The transverse-field Ising model on an 8-site fragment of the face-centred cubic lattice, at Γ = 0.5

With Pauli matrices on 8 sites, H = C − Γ Σ Xᵢ and C = Σ J ZᵢZⱼ over 13 bonds:
J = 2 on 1–2, 1–4, 2–6, 3–7, 4–5, 4–7, 6–7, 6–8
J = 1 on 3–4, 3–6
J = −1 on 1–3, 2–3, 4–6
Bound the lowest energy E₀.

Bounds are rounded outwards (lower ones down, upper ones up), and the values g(b) are rounded down before they are summed. Errors come from the printed bounds.

C is least, −13, in 2 configurations, such as {4,6} down, which frustrates 1–2, 3–7. So −13 − 8×0.5 = −17 ≤ E₀ ≤ −13. Give each site half of its bonds' energy, of size at most ½Σ|J|. Xᵢ anticommutes with that, so E₀ ≥ −2×√(0.5² + 1²) − 2×√(0.5² + 2.5²) − 2×√(0.5² + 3²) − 2×√(0.5² + 4²) ≥ −21.481. That ignores frustration. Sharing out only 0.15C, and bounding the rest by C's minimum, E₀ ≥ −0.85×13 − 2×√(0.5² + 0.15²) − 2×√(0.5² + 0.375²) − 2×√(0.5² + 0.45²) − 2×√(0.5² + 0.6²) ≥ −16.252.

No off-diagonal element is positive, so E₀ ≥ min Hψ/ψ over configurations, for any ψ > 0 (Barta). Take ψ = r^(C/2) with r = 0.67. If flipping site i raises C by 2bᵢ, then Hψ/ψ = Σ g(bᵢ) with g(b) = −b/2 − 0.5×0.67ᵇ, which is at least −4.021 at b = 8, −3.046 at 6, −2.568 at 5, −2.101 at 4, −1.651 at 3, −1.225 at 2, −0.835 at 1, −0.5 at 0, −0.247 at −1, −0.114 at −2, −0.163 at −3, −0.482 at −4, −1.204 at −5, −2.528 at −6, −8.314 at −8. The worst configuration at each value of C:
C | configurations | down spins of the worst | Hψ/ψ
−13 | 2 | {4,6} | 2g(8) + 4g(2) + 2g(1) ≥ −14.612
−11 | 12 | {1,4,6} | g(8) + g(5) + g(4) + 3g(2) + g(0) + g(−1) ≥ −13.112
−9 | 8 | {3,4,6} | 3g(6) + 2g(2) + 2g(−1) + g(−2) ≥ −12.196
−7 | 32 | {1,3,4,5,6} | 2g(6) + g(3) + g(2) + g(1) + g(0) + 2g(−2) ≥ −10.531
−5 | 16 | {1,2,3,4,6} | g(6) + 5g(2) + 2g(−3) ≥ −9.497
−3 | 32 | {2,4} | g(6) + g(5) + g(3) + g(2) + 3g(−2) + g(−4) ≥ −9.314
−1 | 26 | {1,2,4,6} | 2g(4) + 3g(2) + g(−2) + 2g(−5) ≥ −10.399
1 | 24 | {1,3,4,6,7} | g(3) + 3g(2) + g(1) + g(−2) + g(−4) + g(−6) ≥ −9.285
3 | 34 | {4} | g(6) + g(2) + g(1) + g(0) + 2g(−2) + g(−3) + g(−8) ≥ −14.311
5 | 20 | {1,4} | 2g(2) + g(1) + g(−1) + 3g(−2) + g(−8) ≥ −12.188
7 | 28 | {4,5} | g(2) + g(1) + g(0) + 3g(−2) + g(−3) + g(−8) ≥ −11.379
9 | 8 | {1,4,5} | g(1) + g(−1) + 5g(−2) + g(−8) ≥ −9.966
11 | 12 | {5} | g(2) + 3g(−2) + 2g(−3) + 2g(−6) ≥ −6.949
15 | 2 | {} | 3g(−2) + 2g(−3) + 3g(−6) ≥ −8.252
So Barta's bound is E₀ ≥ −14.612.

The eigenvector certifies −13.52468 ≤ E₀ ≤ −13.52467. It has mean X ≈ 0.26, and weight ≈ 0.83 on the 2 minima of C. Optimized Barta and Rayleigh bounds, with sizes counted after symmetry, and errors from that upper end relative to the 0.52467 that it gains below −13:
  log ψ ∝ C (1 parameter): −14.601 (205%) and −13.154 (71%)
  a weight per bond (8 parameters): −13.731 (39%) and −13.491 (6.4%)
  + ZᵢZⱼ at distance 2 (14 parameters): −13.561 (6.9%) and −13.504 (3.9%)
  + all ZᵢZⱼ (16 parameters): −13.555 (5.8%) and −13.506 (3.6%)
  + any function of each bᵢ (27 parameters): −13.5286 (0.75%) and −13.5229 (0.34%)
Minimizing ⟨H⟩ subject only to ⟨O†O⟩ ≥ 0 needs no enumeration. It gives −14.310 (150%; 53 moments) with O spanned by 1 and single Paulis, −13.730 (39%; 111 moments) with bond ZZ too and −13.5261 (0.27%; 553 moments, 0.2 s) with all bond strings.

The two simple lower bounds at other fields, each retuned, with wC shared out among the sites and the rest bounded by C's minimum:
Γ | w | anticommutation ≥ | r | Barta ≥ | E₀ ≤
0.25 | 0.05 | −14.65 | 0.61 | −13.69 | −13.13
1 | 0.25 | −19.50 | 0.74 | −16.86 | −15.01
3 | 0.8 | −32.48 | 0.8603 | −28.85 | −26.92
10 | 1 | −83.14 | 0.9517 | −81.73 | −80.91